The one-dimensional soft-Coulomb model of H₂

Two electrons on a continuous line repel by w(r) = 1/√(r² + 0.25), in atomic units. Fixed nuclei of charges 1 and 1 at x = −1.5 and 1.5 attract each with v(x) = −1/√((x + 1.5)² + 0.25) − 1/√((x − 1.5)² + 0.25). E is the lowest singlet, and E′ the second singlet. Nuclear repulsion is not included.

Bounds, including those on v, orbital energies and Onsager's cost, are rounded outwards (lower ones down, upper ones up). Gaps come from the printed numbers.

Cutting the line at ±12 with Neumann conditions can only lower E, and v ≥ −0.170 outside. With one or two electrons out there, their repulsion dropped and the rest bounded as below, the energy is at least −1.615 − 0.170 = −1.785 or −2 × 0.170 = −0.340. So a lower bound for |x| < 12 holds on the whole line, up to −1.785.

At the nuclei, v(1.5) = −1/√9.25 − 2 = −2.329. Inside the cuts, orbitals 1 to 5 have energies of at least −1.615, −1.425, −0.670, −0.430, −0.284. Dropping w gives E ≥ −2 × 1.615 = −3.230.

Onsager: w is positive definite, so the two electrons with countercharges 0.7 and 0.7 at −1.5 and 1.5 have energy ≥ 0, self-terms included. In place of their repulsion, v becomes −0.3/√((x + 1.5)² + 0.25) − 0.3/√((x − 1.5)² + 0.25), at a cost of ½(2 + 0.7² + 0.7²)w(0) + 0.49w(3) ≤ 3.142. The new levels inside the cuts give E ≥ −2 × 0.430 − 3.142 = −4.002, worse than dropping w.

A preliminary trial state gives E ≤ −2.69. Bazley's inequality w ≥ P[P(w + c)⁻¹P]⁻¹P − c holds for any projection P and shift c > 0. If P keeps the orbital products with energy under the cutoff −2.69 + c, all others stay at or above −2.69, and a finite matrix gives the bound. For the orbitals (1,1) alone, ⟨w⟩ ≈ 0.849 would become 1/0.8568 − 0.5 ≈ 0.667 at c = 0.5. The cutoff −2.19 keeps (1,1), (1,2), (1,3) and (2,2), where 1/(w + 0.5) ≈ [[0.857, 0, −0.115, −0.252], [0, 0.647, 0, 0], [−0.115, 0, 0.937, 0.148], [−0.252, 0, 0.148, 0.914]]. From unrounded entries and orbital energies, H becomes [[−2.450, 0, 0.104, 0.336], [0, −1.994, 0, 0], [0.104, 0, −1.681, −0.150], [0.336, 0, −0.150, −2.139]], which gives −2.693. The best trial state's main configurations in the first eight orbitals have these uncertified weights.
orbitals | energy | in that matrix's lowest state | in the best trial state
(1,1) | −2 × 1.615 = −3.230 | 0.6770 | 0.6663
(2,2) | −2 × 1.425 = −2.850 | 0.2958 | 0.3032
(1,3) | −1.615 − 0.670 = −2.285 | 0.0272 | 0.0290
(1,5) | −1.615 − 0.284 = −1.899 | left out | 0.0007
(3,3) | −2 × 0.670 = −1.340 | left out | 0.0004
all others | – | under 0.0005 | 0.0004

Rayleigh–Ritz with walls at ±12 gives upper bounds, and gaps are relative to w's effect, 0.539.
c | cutoff | Neumann states | lower | upper | gap | time
0.5 | −2.19 | 4 | −2.6929 | −2.6879 | 0.93% | 20 ms
1 | −1.69 | 12 | −2.6917 | −2.6891 | 0.48% | 20 ms
2 | −0.69 | 34 | −2.69106 | −2.69044 | 0.12% | 30 ms
3 | 0.31 | 85 | −2.69094 | −2.69065 | 0.054% | 30 ms
10 | 7.31 | 420 | −2.690832 | −2.690812 | 0.0037% | 0.16 s
At the fixed cutoff 0.31, c = 0.15 gives −2.69175, c = 1.5 gives −2.69111, c = 3 gives −2.69094 and c = 3.3 gives only the omitted states' 0.31 − 3.3 = −2.99. Altogether −2.690832 ≤ E ≤ −2.690812.

The same method encloses the other state.
state | bound without w (inside the cuts) | main orbitals and weight | lower | upper | minus E
second singlet | −3.040 | (1,2), 71% | −2.029160 | −2.029149 | [0.661652, 0.661683]

Moving the two nuclei gives:
distance | nuclear repulsion | that plus E | E′ − E
2 | w(2) = 0.4851 | [−2.44581, −2.44575] | [0.65640, 0.65656]
2.5 | w(2.5) = 0.3922 | [−2.38715, −2.38712] | [0.64140, 0.64151]
3 | w(3) = 0.32879797 | [−2.362035, −2.362014] | [0.661652, 0.661683]
3.5 | w(3.5) = 0.2828 | [−2.35380, −2.35379] | [0.69433, 0.69459]
4.5 | w(4.5) = 0.2209 | [−2.35158, −2.35157] | [0.75514, 0.75533]
The total rises at each step outwards.